Ground-state conditions on ⟨X⟩ for the transverse-field Ising antiferromagnet on the pendant-spin Shastry–Sutherland lattice, J = (1, 1, 1), h = 4

Spins 1/2 with Pauli matrices X, Y, Z sit on the infinite Shastry–Sutherland lattice with one extra site hanging from every site. Its 2D cell has eight sites (A1 to A4, B1 to B4), and A2(−1,0) is A2 shifted by (−1,0) cells. Each cell's 14 bonds form three symmetry classes:
class 1, J₁ = 1: A1–A2, A1–A2(−1,0), A1–A4, A1–A4(0,1), A2–A3, A2–A3(0,1), A3–A4, A3–A4(1,0) (making a connected net)
class 2, J₂ = 1: A1–A3(−1,1), A2–A4 (making dimers)
class 3, J₃ = 1: A1–B4, A2–B3, A3–B1, A4–B2 (to the pendant sites, making dimers)
H = Σ J ZᵢZⱼ − h Σ Xᵢ counts each bond once, with h = 4. Bound x(A), the mean of ⟨X⟩ over the A sites, from both sides, for every periodic state that has the least energy per site, e.

Bounds and ranges are rounded outwards (lower ends down, upper ends up). Widths and percentages come from the printed numbers.

Let z₁, z₂, z₃ be the means of ⟨ZZ⟩ over each class and x(A), x(B) those of ⟨X⟩ over each letter's sites. Then e = z₁ + 0.25 z₂ + 0.5 z₃ − 2x(A) − 2x(B). A ground state is stationary, ⟨[H, O]⟩ = 0 for any local O. It is also stable, ⟨P†[H, P]⟩ ≥ 0, as no local operator P can lower its energy (Bratteli–Kishimoto–Robinson). Both conditions are linear in the state, so they survive averaging over symmetries.

Call A1 site 0 and its neighbours A2, A4, A2(−1,0), A4(0,1), A3(−1,1), B4 sites 1 to 6. Then
  [H, Z₀]/2i = 4Y₀
  [H, Y₀]/2i = −4Z₀ − X₀Z₁ − X₀Z₂ − X₀Z₃ − X₀Z₄ − X₀Z₅ − X₀Z₆
For P = aZ₀ + ibY₀, stability reads a²(4x(A)) + 2ab(4) + b²(4x(A) − 4z₁ − z₂ − z₃) ≥ 0 for all real a and b. So x(A) > 0 and, since |⟨ZZ⟩| ≤ 1, the determinant gives 4x(A)² + 6x(A) ≥ 4. That alone proves x(A) ≥ 0.500.
Stationarity of Y₀Z₁, with equivalent strings merged, is
  −x(A) + 4⟨Y₀Y₁⟩ − 4z₁ − ⟨X₀Z₁Z₂⟩ − ⟨X₀Z₁Z₃⟩ − ⟨X₀Z₁Z₄⟩ − ⟨X₀Z₁Z₅⟩ − ⟨X₀Z₁Z₆⟩ = 0.

Any state bounds e from above. These repeat a unit along the given cell vectors, perhaps with commuting or disjoint gates on top, so that interval arithmetic can evaluate them on the infinite lattice.
optimized unit | repeated by | e ≤
eight unentangled spins | (1,0) (0,1) | −4 + 10⁻⁶
eight spins with 14 commuting gates exp(−iθSᶻSᶻ), one a bond, in local axes | (1,0) (0,1) | −4.0959
one 16-site cluster | (1,0) (0,2) | −4.0740
one 16-site cluster joined by two 4-site gates | (1,0) (0,2) | −4.0993

The matrix ⟨P†Q⟩ over any list of operators is positive semidefinite in every state. A ground state averaged over symmetries keeps its energy, so entries can be equated under translations and 8 point operations, and many vanish or coincide by spin symmetries and time reversal. Optimizing over the remaining entries, or moments, is a semidefinite program, whose dual certificate is verified in interval arithmetic. Lists are centred on A1 and B1, with 1 included, and reach is the sum of an operator's sites' distances from the centre, in bonds. This positivity uses X, Y, Z to reach 2 (69+21); H's own bond strings to reach 5 (71+28); other Pauli strings on bonds to reach 2 (72+8). Stability uses X, Y, Z to reach 1 (21+6); bond strings to reach 1 (54+9). The equations come from those short products O of two listed operators whose commutator needs no new moment. Each row minimizes and maximizes x(A), and also e where no trial energy is assumed.
row | constraints | moments | equations | x(A) | width, of the possible 2 | e | seconds for x(A)
1 | positivity, and e at most the unentangled state's | 1229 | 0 | 0.814 to 1.000 | 9.3% | ≥ −4.1029 | 1
2 | positivity, and e at most the best trial state's | 1229 | 0 | 0.939 to 0.973 | 1.7% | ≥ −4.1029 | 2
3 | positivity and stationarity, with no trial state | 1229 | 31 | −0.946 to 0.964 | 96% | −4.1029 to 4.1522 | 2
4 | row 3, and stability for P on one site | 1229 | 31 | 0.887 to 0.963 | 3.8% | −4.1029 to −4.0040 | 2
5 | row 3, and stability for sums of one-site operators | 1229 | 31 | 0.949 to 0.963 | 0.70% | −4.1029 to −4.0923 | 2
6 | row 5, with bond strings in those sums | 1414 | 70 | 0.956 to 0.962 | 0.30% | −4.1029 to −4.0995 | 5
7 | row 6 without stationarity | 1414 | 0 | 0.950 to 0.964 | 0.70% | −4.1029 to −4.0977 | 3
8 | row 6, and e at most the best trial state's | 1414 | 70 | 0.956 to 0.962 | 0.30% | ≥ −4.1029 | 4
9 | row 8 with longer lists | 3293 | 339 | 0.957 to 0.961* | 0.20% | ≥ −4.1026 | 45

A * marks a valid bound from a solve that stopped short. Row 9 takes X, Y, Z to reach 3 (150+69); H's own bond strings to reach 6 (83+37) for positivity and X, Y, Z to reach 2 (69+21) for stability. The trial energy alone (row 2) leaves a window of 0.034, stability and stationarity alone (row 6) leave 0.006, and together (row 8) they leave 0.006.

The rows' certificates aren't printed. Row 9 gives the best lower bound on e, and row 6 the best upper one. So −4.1026 ≤ e ≤ −4.0995, which is 0.0995 to 0.1026 below the unentangled state's −4. Diagonalizing 16 sites with periods (1,1) (1,−1) gives an uncertified −4.0973, which the upper bound rules out for the infinite lattice.
The result is 0.957 ≤ x(A) ≤ 0.961, from row 9. The unentangled state has 1.000, which is ruled out, and the best trial state has 0.962, which is ruled out. Row 8 also bounds other symmetry-averaged means:
mean | proved range
z₁ | −0.122 to −0.108
z₂ | −0.089 to −0.067
z₃ | −0.129 to −0.127
ZZ on A1–A3(−1,0) (2 steps apart) | 0.021 to 0.052
ZZ on A1–B2 (2 steps apart) | 0.020 to 0.024
ZZ on A1–B1(−1,0) (3 steps apart) | −0.011 to −0.004 (valid, but the solve stopped short)

At other fields, row 6 needs no trial state to give:
h | x(A) | e | width of e's range, relative to its lower end
1 | 0.284 to 0.765 | −1.5294 to −1.2320 | 19%
2 | 0.660 to 0.888 | −2.2156 to −2.1649 | 2.3%
3 | 0.912 to 0.938 | −3.1371 to −3.1260 | 0.35%
5 | 0.972 to 0.975 | −5.0827 to −5.0807 | 0.039%
6 | 0.981 to 0.982 | −6.0693 to −6.0685 | 0.013%
8 | 0.989 to 0.990 | −8.0525 to −8.0521 | 0.0050%